Coupled CH₃ tops in (E)-2-pentene

In (E)-2-pentene (SMILES C/C=C/CC), with the dihedral C–C–C–C near 120°, top 1 is a CH₃ on C and top 2 a CH₃ on C. Let φᵢ be top i's angle from the potential's minimum, right-handed about the bond that points out to it. With pᵢ = −i∂/∂φᵢ, yᵢ = 1 − cos 3φᵢ and sᵢ = sin 3φᵢ, the model on the torus is, in cm⁻¹,

H = 5.85p₁² + 5.63p₂² − 0.79p₁p₂ + 347y₁ + 573y₂ − s₁s₂.

The potential was fitted to MP2/def2-TZVP energies of relaxed structures (rms error 30 cm⁻¹), and the kinetic terms come from the moments of inertia; the rounded numbers define H. Each pᵢ is conserved modulo 3. Let E(σ₁,σ₂) be the lowest level with pᵢ ≡ σᵢ, and bound E(0,0), E(1,0), E(0,1), E(1,1) and E(1,−1) well enough to order them. All claims are about this model, not about experiment.

Bounds, including derived ones and the separated tops' levels, are rounded outwards (lower ones down, upper ones up), unless marked ≈. The percentage comes from the printed numbers.

First separate the tops, using −0.79p₁p₂ ≥ −0.395(p₁² + p₂²) and −s₁s₂ ≥ −0.5(s₁² + s₂²). Then H ≥ h₁ + h₂, with h₁ = 5.455p₁² + 347y₁ − 0.5s₁² and h₂ = 5.235p₂² + 573y₂ − 0.5s₂². Plane waves with a bounded tail give their two lowest levels from below: h₁ has 89.001 and 260.153 for σ = 0, and 89.002 and 260.129 for σ = ±1; h₂ has 113.07 and 332.817 for σ = 0, and 113.07 and 332.816 for σ = ±1. The sum of the two tops' lowest levels bounds a sector's lowest level. The smaller sum with one top excited, β, bounds its next level.

sector | separable bound | β
(0,0) | 202.071 | 373.223
(1,0) | 202.072 | 373.199
(0,1) | 202.071 | 373.223
(1,1) | 202.072 | 373.199
(1,−1) | 202.072 | 373.199

Against the upper bound E(0,0) ≤ 209.274912 found below, this is 7.20 too low (3.4% of E(0,0), in 400 ms), whereas the product state closest to the last Ritz vector below gives E(0,0) ≤ 209.39, 0.12 higher. Switching on one coupling at a time (uncertified), −0.79p₁p₂ moves the level by −0.12 and leaves a slack of 7.0; −s₁s₂ moves the level by −9.7×10⁻⁵ and leaves a slack of 0.20.

In waves with pᵢ = σᵢ + 3kᵢ, the diagonal is the kinetic energy plus 920, and the elements for a step in (p₁, p₂) are −173.5 for ±(3, 0), −286.5 for ±(0, 3), 0.25 for ±(3, 3) and −0.25 for ±(3, −3). Keep |kᵢ| ≤ M. The Ritz vector's mean and variance, evaluated exactly, go into Temple's inequality with β. In the table it first beats the separable bound at M = 3, where it is 210.306 − 1139.5/(373.223 − 210.306) ≈ 203.31 for E(0,0). Differences between sectors are taken before the levels' bounds are rounded.

M | E(0,0) | E(1,0) − E(0,0) | E(0,1) − E(0,0) | E(1,1) − E(1,−1) | time
1 | [−638, 319] | [−1031, 960] | [−1041, 961] | [−1129, 1149] | 10 ms
2 | [156, 224] | [−69, 68] | [−70, 69] | [−75, 75] | 20 ms
3 | [203.3, 210.4] | [−8, 8] | [−9, 8] | [−10, 10] | 40 ms
4 | [208.92, 209.32] | [−0.42, 0.40] | [−0.57, 0.42] | [−0.7, 0.7] | 50 ms
5 | [209.264, 209.276] | [−0.012, 0.013] | [−0.021, 0.013] | [−0.022, 0.022] | 70 ms
6 | [209.27473, 209.27493] | [0.00059, 0.00098] | [−0.00039, 0.00022] | [−0.00042, 0.00042] | 100 ms
7 | [209.274909, 209.274912] | [0.0007811, 0.0007848] | [0.81×10⁻⁵, 1.47×10⁻⁵] | [−4.7×10⁻⁶, 4.7×10⁻⁶] | 100 ms
8 | [209.274911, 209.274912] | [0.00078292, 0.00078295] | [1.2666×10⁻⁵, 1.2711×10⁻⁵] | [−3.4×10⁻⁸, 3.3×10⁻⁸] | 200 ms
9 | [209.274911, 209.274912] | [0.00078293, 0.00078294] | [1.2698×10⁻⁵, 1.2699×10⁻⁵] | [−3.5×10⁻¹⁰, −0.4×10⁻¹⁰] | 200 ms
10 | [209.274911, 209.274912] | [0.00078293, 0.00078294] | [1.2698×10⁻⁵, 1.2699×10⁻⁵] | [−1.9540×10⁻¹⁰, −1.9447×10⁻¹⁰] | 300 ms
11 | [209.274911, 209.274912] | [0.00078293, 0.00078294] | [1.2698×10⁻⁵, 1.2699×10⁻⁵] | [−1.9494×10⁻¹⁰, −1.9493×10⁻¹⁰] | 500 ms

The sign of E(1,0) − E(0,0) is fixed at M = 6, the sign of E(0,1) − E(0,0) is fixed at M = 7 and the sign of E(1,1) − E(1,−1) is fixed at M = 9. The last row's bounds also put E(1,0) − E(0,1) in [0.00077023, 0.00077024] and E(1,1) − E(1,0) in [1.2698×10⁻⁵, 1.2699×10⁻⁵], so the order in (E)-2-pentene is E(0,0) < E(0,1) < E(1,0) < E(1,1) < E(1,−1). The splitting E(1,0) − E(0,0) is 23.471 to 23.472 MHz. For independent tops the splittings would add; here the mean of E(1,±1) departs from that by an amount in [−1.03×10⁻¹⁰, −1.02×10⁻¹⁰]. Alone, and uncertified, −0.79p₁p₂ would make E(1,1) − E(1,−1) equal to −2.0×10⁻¹⁰, and −s₁s₂ to 3.8×10⁻¹⁸.

Gaps and ratios use the printed bounds unless stated. Intermediate decimals and uncertified values are each rounded from full precision. The conclusions use the row M = 11.